Driven two-mode Jaynes–Cummings model: which of two sectors lies lower

A doublet (σz = ±1, σ₊ = σ₋† = |↑⟩⟨↓|) couples to untruncated oscillators a and b. In units of a's quantum,
H = a†a + 0.5b†b + 1.5σz + 0.6(abσ₊ + a†b†σ₋) + (σ₊ + σ₋).
E₁ is the lowest energy among the states that H connects to |0,0,↓⟩ (no quanta in a, none in b), and E₂ the same for |1,0,↓⟩. Enclose E₂ − E₁.

Bounds are rounded outwards (lower ones down, upper ones up), and pivots are rounded down. Gaps come from the printed numbers.

First sector. abσ₊ annihilates |0,0,↓⟩, and σ₊ and a†b†σ₋ alternately generate |0,0,↓⟩, |0,0,↑⟩, |1,1,↓⟩, |1,1,↑⟩, |2,2,↓⟩, …. In this chain d(n) = ⟨n|H|n⟩ and β(n) = ⟨n−1|H|n⟩², counting sites from 0.
|j,j,↓⟩: d(2j) = j + 0.5j − 1.5 = 1.5j − 1.5, β(2j) = 0.36j².
|j,j,↑⟩: d(2j+1) = j + 0.5j + 1.5 = 1.5j + 1.5, β(2j+1) = 1.
Thus d = −1.5, 1.5, 0, 3, 1.5, 4.5, 3, 6, … and β = 0, 1, 0.36, 1, 1.44, 1, 3.24, 1, ….

Second sector. abσ₊ annihilates |1,0,↓⟩, and σ₊ and a†b†σ₋ alternately generate |1,0,↓⟩, |1,0,↑⟩, |2,1,↓⟩, |2,1,↑⟩, |3,2,↓⟩, ….
|j+1,j,↓⟩: d(2j) = (j+1) + 0.5j − 1.5 = 1.5j − 0.5, β(2j) = 0.36j(j+1).
|j+1,j,↑⟩: d(2j+1) = (j+1) + 0.5j + 1.5 = 1.5j + 2.5, β(2j+1) = 1.
Thus d = −0.5, 2.5, 1, 4, 2.5, 5.5, 4, 7, … and β = 0, 1, 0.72, 1, 2.16, 1, 4.32, 1, ….

In the first sector, ψ = (50, −16, 6, −1) has Σψ² = 2793 and Σdψ² = −3750 + 384 + 3 = −3363, and the links subtract 2(800√1 + 96√0.36 + 6√1) ≥ 1727.2, so ⟨H⟩ ≤ (−3363 − 1727.2)/2793 ≤ −1.822. For any weight q > 0, a link can lower the energy by at most qψ(n)² + (β/q)ψ(n−1)², by a completed square. So H ≥ diag R, with R(n) = d(n) − q(n) − β(n+1)/q(n+1) and q(0) = 0. In the second sector, q(2j) = j+1 and q(2j+1) = 4 give, for n ≥ 1,
R(2j) = 1.5j − 0.5 − (j+1) − 0.25 = 0.5j − 1.75,
R(2j+1) = 1.5j + 2.5 − 4 − 0.36(j+1) = 1.14j − 1.86.
Beyond site 3, R(n) ≥ R(4) = −0.75 ≥ x = −0.847, so there the pivots of H − x, eliminated inwards by p(n) = d(n) − x − β(n+1)/p(n+1), are at least q(n). From q(4) = 3, rounding down:
p(3): 4.847 − 2.16/3 → 4.127
p(2): 1.847 − 1/4.127 → 1.604
p(1): 3.347 − 0.72/1.604 → 2.898
p(0): 0.347 − 1/2.898 → 0.001
All are positive, so E₂ ≥ −0.847 > −1.822 ≥ E₁.

Conversely, for E₂, ψ = (20, −7, 4, −1) has Σψ² = 466 and Σdψ² = −200 + 122.5 + 16 + 4 = −57.5, and the links subtract 2(140√1 + 28√0.72 + 4√1) ≥ 335.51, so ⟨H⟩ ≤ (−57.5 − 335.51)/466 ≤ −0.843. For E₁, q(2j) = 1.25j and q(2j+1) = 4 give
R(2j) = 1.5j − 1.5 − 1.25j − 0.25 = 0.25j − 1.75,
R(2j+1) = 1.5j + 1.5 − 4 − 0.288(j+1) = 1.212j − 2.788.
Beyond site 3, R(n) ≥ R(4) = −1.25 ≥ x = −1.824, and from q(4) = 2.5:
p(3): 4.824 − 1.44/2.5 → 4.248
p(2): 1.824 − 1/4.248 → 1.588
p(1): 3.324 − 0.36/1.588 → 3.097
p(0): 0.324 − 1/3.097 → 0.001
Hence 0.975 ≤ E₂ − E₁ ≤ −0.843 + 1.824 = 0.981.

With more digits, and the two gaps' sum relative to the splitting of about 0.978:
last site kept | E₁ | E₂ | both gaps/splitting | decided | time
1 | [−1.829, −1.802] | [−1.25, −0.80] | 0.49 | yes | 5 ms
2 | [−1.8232, −1.8202] | [−0.8456, −0.8392] | 0.0096 | yes | 5 ms
3 | [−1.82298, −1.82260] | [−0.8453, −0.8442] | 0.0015 | yes | 4 ms
4 | [−1.822899, −1.822874] | [−0.845255, −0.845168] | 1.1e-4 | yes | 4 ms
So 0.97761 ≤ E₂ − E₁ ≤ 0.97774 from the last row, against 1 without the coupling. The last row's upper states have ⟨a†a⟩ ≈ 0.0140, ⟨b†b⟩ ≈ 0.0140 and ⟨σz⟩ ≈ −0.812, against ⟨a†a⟩ ≈ 1.03, ⟨b†b⟩ ≈ 0.0310 and ⟨σz⟩ ≈ −0.790 (uncertified).

With the couplings scaled by λ:
λ | E₂ − E₁
0.25 | [0.999, 1.000]
0.5 | [0.998, 0.999]
0.75 | [0.992, 0.993]
1 | [0.977, 0.978]
1.25 | [0.950, 0.951]
1.5 | [0.908, 0.909]
2 | [0.765, 0.766]